Barta's bound for the Heisenberg model on a 20-site fragment of the honeycomb lattice

For 20 spins 1/2, H = Σ Sᵢ·Sⱼ over 21 bonds: 1–5, 2–6, 3–4, 3–7, 4–8, 5–9, 6–7, 7–10, 8–9, 8–11, 10–11, 10–13, 11–14, 12–13, 12–16, 13–17, 14–15, 14–18, 15–19, 17–18, 19–20. Bound the lowest energy E with total Sᶻ = 1, and the step from E to the lowest energy with Sᶻ = 2.

Bounds are rounded outwards (lower ones down, upper ones up) unless marked “about”. Errors and the step's range come from the printed bounds.

Rotating the sublattice {3,5,6,8,10,12,14,17,19} by π about z (Marshall) makes every exchange element −1/2, so E ≥ min Hψ/ψ for any ψ > 0 on the 167,960 configurations with 9 spins down. By Lieb–Mattis the ground state has spin (11 − 9)/2 = 1, so E is its energy. If a counts antiparallel bonds, ψ = 1 has Hψ/ψ = 5.25 − a. As a is at most 21 and averages 21×2×9×11/(20×19) = 2079/190, −15.75 ≤ E ≤ −5.692.

Take ψ = tᵃ with t = 1.35. Exchanging an antiparallel bond's spins adds −½t^(the change in a) to the diagonal energy. The worst configuration at each a:
a | configurations | down spins of the worst | Hψ/ψ
21 | 1 | {3,5,6,8,10,12,14,17,19} | −5.25 − ½(4t⁻¹ + 4t⁻² + 8t⁻³ + 5t⁻⁴) ≥ −10.208
20 | 4 | {2,3,5,8,10,12,14,17,19} | −4.75 − ½(t + 4t⁻¹ + 5t⁻² + 6t⁻³ + 4t⁻⁴) ≥ −10.100
19 | 29 | {4,5,6,8,10,12,14,17,19} | −4.25 − ½(t² + 6t⁻¹ + 5t⁻² + 4t⁻³ + 3t⁻⁴) ≥ −10.020
18 | 180 | {2,4,5,7,11,12,14,17,19} | −3.75 − ½(3 + 9t⁻¹ + 4t⁻² + 2t⁻³) ≥ −10.088
17 | 723 | {3,5,6,8,11,12,14,17,19} | −3.25 − ½(t⁴ + 12t⁻¹ + 4t⁻²) ≥ −10.453
16 | 2272 | {1,3,6,8,11,12,14,17,19} | −2.75 − ½(t⁴ + 2t + 10t⁻¹ + 3t⁻²) ≥ −10.288
15 | 5871 | {1,3,6,8,11,12,14,17,20} | −2.25 − ½(t⁴ + 4t + 8t⁻¹ + 2t⁻²) ≥ −10.123
14 | 12,126 | {1,4,6,8,11,12,14,17,19} | −1.75 − ½(t⁴ + t³ + t² + 2t + 7t⁻¹ + 2t⁻²) ≥ −10.044
13 | 19,855 | {1,4,6,8,10,11,16,17,19} | −1.25 − ½(t⁴ + t³ + t² + 2t + 4 + 4t⁻¹) ≥ −9.884
12 | 26,436 | {4,5,6,8,12,13,15,17,19} | −0.75 − ½(t⁴ + t³ + 3t² + 3t + 3t⁻¹ + t⁻²) ≥ −9.786
11 | 29,273 | {1,4,6,8,11,12,14,18,20} | −0.25 − ½(t⁴ + 2t³ + 2t² + 4t + 2t⁻¹) ≥ −9.635
10 | 27,138 | {1,2,4,8,10,11,13,17,19} | 0.25 − ½(2t⁴ + 2t³ + 2t² + 2t + 1 + t⁻¹) ≥ −9.575
9 | 20,917 | {3,5,7,9,10,13,15,17,19} | 0.75 − ½(t⁴ + 4t³ + 2t² + 2t) ≥ −9.005
8 | 13,108 | {1,3,5,7,10,11,14,15,16} | 1.25 − ½(2t⁴ + 2t³ + 3t² + t) ≥ −7.941
7 | 6549 | {2,4,6,8,11,12,14,15,16} | 1.75 − ½(t⁴ + 4t³ + 2t²) ≥ −6.655
6 | 2566 | {1,2,5,6,7,10,11,14,15} | 2.25 − ½(2t⁴ + 2t³ + 2t²) ≥ −5.355
5 | 752 | {2,3,4,6,7,8,9,17,18} | 2.75 − ½(2t⁴ + 2t³ + t²) ≥ −3.944
4 | 148 | {1,2,5…11} | 3.25 − ½(2t⁴ + 2t³) ≥ −2.532
3 | 10 | {1,3,4,5,7…11} | 3.75 − ½(2t⁴ + t³) ≥ −0.802
2 | 2 | {1…9} | 4.25 − ½(2t⁴) ≥ 0.928
So E ≥ −10.453.

For comparison, H is the sum of the stars of 2 and 3 bonds around {3,5,6,8,10,12,14,17,19}, with the minima −(2 + 2)/4 and −(3 + 2)/4, so E ≥ −6×1 − 3×1.25 = −9.75.

The eigenvector certifies −8.93314 ≤ E ≤ −8.93313. Barta's and Rayleigh's bounds, each optimized, with parameters counted after symmetry and errors relative to that upper end:
  tᵃ (1 parameter, 0.5 s): −10.453 (17%) and −8.202 (8.2%)
  a factor per bond and site (21 parameters, 1 s): −9.582 (7.3%) and −8.572 (4.0%)
  + pairs at distance 2 (36 parameters, 2 s): −9.462 (5.9%) and −8.776 (1.8%)
  + all pairs (99 parameters, 21 s): −9.229 (3.3%) and −8.896 (0.42%)
Rayleigh's best t is about 1.652, and at its unrounded value Barta's bound is about −16.9.

With 8 spins down, such functions give [−8.626, −8.258]. So by them alone the step lies between −8.626 + 8.896 = 0.27 and −8.258 + 9.229 = 0.971. That sector's eigenvector certifies [−8.28043, −8.28042], and the two eigenvectors narrow the difference to [0.6527, 0.65272].